Contact forces on a line: energy bounds for AAAABBB with masses 1 : 1

Particles on a continuous line, at zero total momentum, have H = Σpᵢ²/2mᵢ − Σgᵢⱼ δ(xᵢ − xⱼ), with ħ = 1, masses m_A = 1 and m_B = 1, and couplings g_AA = 3, g_AB = 4 and g_BB = 0. Like particles are bosons. Bound the bottom E of the spectrum of AAAABBB, and test its stability.

Bounds given as decimals are rounded outwards (lower ones down, upper ones up), and decimal values of ε down. Percentages come from the printed numbers.

Pairs. If the kinetic energy is shared out as Σaᵢⱼpᵢⱼ², with pᵢⱼ conjugate to xᵢ − xⱼ, each attractive pair contributes at least −g²/4a. With μ the reduced mass, the naive a = 1/(12μ) drops the pairs' overall motion, and Hall and Post's a = (mᵢ + mⱼ)/(2μΣm) does not. Their optimized version also mixes spectators' momenta into each pᵢⱼ (particles are numbered alphabetically). Percentages are gaps to the best upper bound, relative to its size.
The attractive pairs AA and AB get a = (1/6, 1/6) and E ≥ 6 × (−27/2) + 12 × (−24) = −369 (160%), or a = (2/7, 2/7) and E ≥ 6 × (−63/8) + 12 × (−14) = −861/4 (51%). With p₁₂ = (p₁ − p₂)/2 and p₁₅ = (p₁ − p₅)/2 + (7/222)(p₂ + p₃ + p₄) + (19/222)(p₆ + p₇), the shares can be a = (0.2600, 0.3644), rounded down, and E ≥ −183.7 (29%).

Orderings. Cut space into the orderings of the particles, and split each contact's g into shares y and y′ for the two orderings that meet there. In one ordering, give the particles numbers u that step up by y from left to right. Completing the squares |∂ᵢΨ + 2mᵢuᵢΨ|², with Σmu shifted to 0, absorbs those shares and leaves the energy ε = −2[Σmu² − (Σmu)²/Σm], so E ≥ min ε. One choice is y = g/2. Another is Barta's, 2mᵢuᵢ = −∂ᵢ ln ψ for ψ = exp(−Σκᵢⱼ|xᵢ − xⱼ|) with κ = μg, and then ε is ψ's local energy. Mirror images are counted together.
Here κ = 3/2 (AA), 2 (AB) and 0 (BB).
ordering | ε for y = g/2 | 2mu from ψ | its ε
AAAABBB | −591/7 | −21/2, −15/2, −9/2, −3/2, 8, 8, 8 | −381/2
AAABABB | −1081/7 | −21/2, −15/2, −9/2, 4, 5/2, 8, 8 | −337/2
AAABBAB | −817/7 | −21/2, −15/2, −9/2, 4, 4, 13/2, 8 | −325/2
AAABBBA | −489/7 | −21/2, −15/2, −9/2, 4, 4, 4, 21/2 | −345/2
AABAABB | −1060/7 | −21/2, −15/2, 0, −1/2, 5/2, 8, 8 | −301/2
AABABAB | −1487/7 | −21/2, −15/2, 0, −1/2, 4, 13/2, 8 | −289/2
AABABBA | −145 | −21/2, −15/2, 0, −1/2, 4, 4, 21/2 | −309/2
AABBAAB | −818/7 | −21/2, −15/2, 0, 0, 7/2, 13/2, 8 | −285/2
AABBABA | −927/7 | −21/2, −15/2, 0, 0, 7/2, 4, 21/2 | −305/2
AABBBAA | −65 | −21/2, −15/2, 0, 0, 0, 15/2, 21/2 | −333/2
ABAAABB | −993/7 | −21/2, −4, −7/2, −1/2, 5/2, 8, 8 | −273/2
ABAABAB | −1406/7 | −21/2, −4, −7/2, −1/2, 4, 13/2, 8 | −261/2
ABAABBA | −950/7 | −21/2, −4, −7/2, −1/2, 4, 4, 21/2 | −281/2
ABABAAB | −1433/7 | −21/2, −4, −7/2, 0, 7/2, 13/2, 8 | −257/2
ABABABA | −224 | −21/2, −4, −7/2, 0, 7/2, 4, 21/2 | −277/2
ABBAAAB | −839/7 | −21/2, −4, −4, 1/2, 7/2, 13/2, 8 | −261/2
BAAAABB | −880/7 | −8, −13/2, −7/2, −1/2, 5/2, 8, 8 | −253/2
BAAABAB | −1279/7 | −8, −13/2, −7/2, −1/2, 4, 13/2, 8 | −241/2
BAABAAB | −186 | −8, −13/2, −7/2, 0, 7/2, 13/2, 8 | −237/2
Halving is limited by ABABABA, where u = (0, 2, 4, 6, 8, 10, 12) and E ≥ −2[364 − 42²/7] = −224 (58%). Barta's choice is limited by AAAABBB, and gives E ≥ −381/2 (34%).

Best shares. Maximizing min ε, with y + y′ ≥ g at each contact, is a convex problem, whose solution is rounded here. The last column compares its multipliers with the orderings' probabilities in the best one-term trial state, each rounded so that they add up to 1.
ordering | y | ε | probability
AAAABBB | 1.5, 1.5, 1.5, 3.671, 0, 0 | −142.7 | 0.047 / 0.040
AAABABB | 1.5, 1.5, 3.141, 0.329, 2.184, 0 | −142.8 | 0.053 / 0.046
AAABBAB | 1.5, 1.5, 3.369, 0, 1.816, 0.846 | −142.7 | 0.053 / 0.049
AAABBBA | 1.5, 1.5, 3.598, 0, 0, 3.154 | −142.8 | 0.045 / 0.042
AABAABB | 1.5, 2.697, 0.859, 1.5, 2.383, 0 | −142.7 | 0.057 / 0.053
AABABAB | 1.5, 2.869, 0.631, 1.778, 1.617, 0.97 | −142.8 | 0.059 / 0.057
AABABBA | 1.5, 3.051, 0.402, 2.08, 0, 3.03 | −142.8 | 0.050 / 0.049
AABBAAB | 1.5, 3.064, 0, 2.222, 1.5, 1.156 | −142.7 | 0.058 / 0.060
AABBABA | 1.5, 3.248, 0, 1.92, 0.594, 2.844 | −142.7 | 0.050 / 0.052
AABBBAA | 1.5, 3.406, 0, 0, 3.406, 1.5 | −142.7 | 0.022 / 0.023
ABAAABB | 2.313, 1.303, 1.5, 1.5, 2.551, 0 | −142.7 | 0.062 / 0.061
ABAABAB | 2.443, 1.131, 1.5, 2.003, 1.449, 1.087 | −142.8 | 0.064 / 0.065
ABAABBA | 2.59, 0.949, 1.5, 2.303, 0, 2.913 | −142.8 | 0.055 / 0.056
ABABAAB | 2.581, 0.936, 1.463, 1.997, 1.5, 1.271 | −142.8 | 0.064 / 0.068
ABABABA | 2.729, 0.752, 1.697, 1.697, 0.752, 2.729 | −142.8 | 0.028 / 0.029
ABBAAAB | 2.764, 0, 2.537, 1.5, 1.5, 1.41 | −142.8 | 0.062 / 0.065
BAAAABB | 1.687, 1.5, 1.5, 1.5, 2.741, 0 | −142.7 | 0.066 / 0.070
BAAABAB | 1.557, 1.5, 1.5, 2.237, 1.259, 1.236 | −142.8 | 0.070 / 0.075
BAABAAB | 1.419, 1.5, 1.763, 1.763, 1.5, 1.419 | −142.8 | 0.035 / 0.040
So E ≥ −142.8, and with six decimals in y, E ≥ −142.71 (0.37%, 0.2 s).

Upper bounds. The state exp(−Σ c × gap between neighbours) is continuous if each rate c depends only on the two groups that the gap separates, and an ordering then has weight Π1/c, as does its mirror image.
Barta's ψ has c = 21/2 (A|AAABBB), 8 (B|AAAABB), 18 (AA|AABBB), 29/2 (AB|AAABB), 16 (BB|AAAAB), 45/2 (AAA|ABBB), 18 (AAB|AABB), 37/2 (ABB|AAAB) and 24 (BBB|AAAA), and the weighted mean of its ε gives E ≤ −141.1. Rates (10, 8.6, 17, 15, 16, 21, 18, 19, 22) give −141.76, and a sum of six such terms gives −142.19 (14 s).

Result. The same method bounds the fragments, whose energies are the break-up thresholds. For the whole cluster, −142.71 ≤ E ≤ −142.19. The thresholds obey E(AAAABB) ≥ −98.71, E(AAABBB) ≥ −83.28, E(AAABB) + E(AB) ≥ −59.94 and E(AAAAB) + E(BB) ≥ −58.23, and the rest are no lower than the last, so AAAABBB is stable by at least 43.